Certifying the spin gap of a C₁₁H₁₁ anion with one pentagon in the Hubbard model

The neutral parent is C₁₁H₁₁, with the SMILES [CH2]C(=C)C(=C)C1=CC(=C)C=C1. Its 11 carbons, numbered in that order, have one π orbital each, and the 11 bonds are 1–2–3, 4–5, 6–7–8–9, 10–11, 2–4, 4–6, 6–11 and 8–10. The Hamiltonian is H = −t Σ hᵢⱼ + U Σ nᵢ↑nᵢ↓, where hᵢⱼ = Σσ (c†ᵢσ cⱼσ + h.c.) hops along a bond. Here t = 1 and U = 6, so energies are in units of t.

For 12 π electrons in this finite lattice model, E(S) is the lowest energy with total spin S. Which spin lies lowest, and by how much?

Bounds are rounded outwards (lower ones down, upper ones up). Gaps and ratios come from the rounded numbers.

The Hückel levels are −2.306, −1.848, −1.149, −0.765, −0.483, 0, 0.235, 0.765, 1.526, 1.848 and 2.178, so 12 free electrons close a shell below a gap of 0.235. Atom by atom, the frontier orbitals are (0.71, 0, −0.71, 0, 0, 0, 0, 0, 0, 0, 0) at 0 and (0.03, −0.01, 0.03, −0.07, 0.28, −0.26, 0.37, 0.17, −0.72, 0.31, −0.24) at 0.235. The table has the first four of the six possible spins.

S | multiplets | free electrons | E(S) ≤ (Lanczos vector)
0 | 60,984 | −13.10 | −0.0679
1 | 98,010 | −12.87 | −0.0622
2 | 45,375 | −11.62 | 0.3407
3 | 8,470 | −9.33 | 1.2637

The trial states suggest Δ = E(1) − E(0) ≈ 0.0057, but a positive lower bound on Δ needs a lower bound on E(1) above −0.0679. We minimize ⟨H⟩ over moments for which ⟨A†B⟩ is a positive semidefinite matrix, and verify the dual solution in interval arithmetic. The sector enters as ⟨A†Z⟩ = 0 for Z = Σnᵢ − 12 and the total Sᶻ − S and S⁺, which annihilate a multiplet's top state. Moments are averaged over the symmetry (1↔3). Rung 0 draws A and B from 1, cᵢσ, nᵢ, nᵢ↑nᵢ↓, cᵢ↑cᵢ↓ and the spins Sᵢ, and each later rung adds a family, all together with adjoints, spin-rotated images and i ↔ j.

rung | added | moments | seconds | E(0) ≥ | E(1) ≥ | Δ ≥ | Δ ≤
0 | – | 341 and 625 | 0.8 | −7.0028 | −6.8692 | −6.8013 | 6.9406
1 | nᵢ↓cᵢ↑ on the 11 atoms | 478 and 899 | 1.1 | −1.5535 | −1.4130 | −1.3451 | 1.4913
2 | Sᶻᵢcⱼ↑ + S⁻ᵢcⱼ↓ on the 11 bonds | 972 and 1927 | 6.1 | −0.7613 | −0.6649 | −0.5970 | 0.6991
3 | Sᶻᵢcₖ↑ + S⁻ᵢcₖ↓ on the 15 pairs i, k two bonds apart | 2084 and 4401 | 49 | −0.4911 | −0.4509 | −0.3830 | 0.4289

No rung proves Δ > 0: the last leaves 0.3887 between the bounds on E(1), which is 68 times the expected gap. The differences of each rung's two lower bounds, 0.1405, 0.0964 and 0.0402 from rung 1 on, are only estimates. At rung 2, a rotation-invariant mixture with only ⟨S²⟩ ≥ 2 has 972 moments and gives E(1) ≥ −0.7651, a loss of 0.1002. Keeping Sᶻ = 1 but dropping the condition on S⁺ gives −0.6699, a loss of 0.0050.

Some uncertified moments at rung 3, beside the symmetry-averaged trial states', are:

moment | S = 0, optimum | S = 0, trial | S = 1, optimum | S = 1, trial
⟨Sᶻ₁⟩ | 0.000 | 0.000 | 0.275 | 0.316
⟨Sᶻ₂⟩ | 0.000 | 0.000 | −0.070 | −0.126
⟨Sᶻ₄⟩ | 0.000 | 0.000 | 0.010 | 0.038
⟨Sᶻ₅⟩ | 0.000 | 0.000 | 0.097 | −0.039
⟨Sᶻ₆⟩ | 0.000 | 0.000 | 0.012 | 0.004
⟨Sᶻ₇⟩ | 0.000 | 0.000 | 0.088 | 0.085
⟨Sᶻ₈⟩ | 0.000 | 0.000 | −0.029 | −0.058
⟨Sᶻ₉⟩ | 0.000 | 0.000 | 0.272 | 0.419
⟨h₁₂⟩ | 0.829 | 0.797 | 0.812 | 0.798
⟨h₂₄⟩ | 0.682 | 0.541 | 0.696 | 0.529
⟨h₄₅⟩ | 0.939 | 0.990 | 0.921 | 1.005
⟨h₄₆⟩ | 0.739 | 0.638 | 0.740 | 0.627
⟨h₆₇⟩ | 0.920 | 0.948 | 0.897 | 0.939
⟨h₆,₁₁⟩ | 0.798 | 0.874 | 0.820 | 0.889
⟨h₇₈⟩ | 0.859 | 0.945 | 0.866 | 0.941
⟨h₈₉⟩ | 0.818 | 0.659 | 0.788 | 0.647
electrons per orbital at −0.483 | 1.554 | 1.638 | 1.518 | 1.628
electrons per orbital at 0.000 | 1.037 | 1.000 | 1.021 | 1.000
electrons per orbital at 0.235 | 0.916 | 1.056 | 0.946 | 1.060
electrons per orbital at 0.765 | 0.549 | 0.514 | 0.570 | 0.514

For other values of U the first rungs give these lower bounds on Δ.

U | E(0) ≤ | E(1) ≤ | difference | rung 1 | rung 2
1 | −9.982 | −9.981 | 0.001 | −0.147 | −0.058
2 | −7.470 | −7.466 | 0.004 | −0.448 | −0.175
4 | −3.355 | −3.349 | 0.006 | −1.000 | −0.430
8 | 2.743 | 2.749 | 0.006 | −1.544 | −0.686
16 | 12.159 | 12.163 | 0.004 | −1.810 | −0.788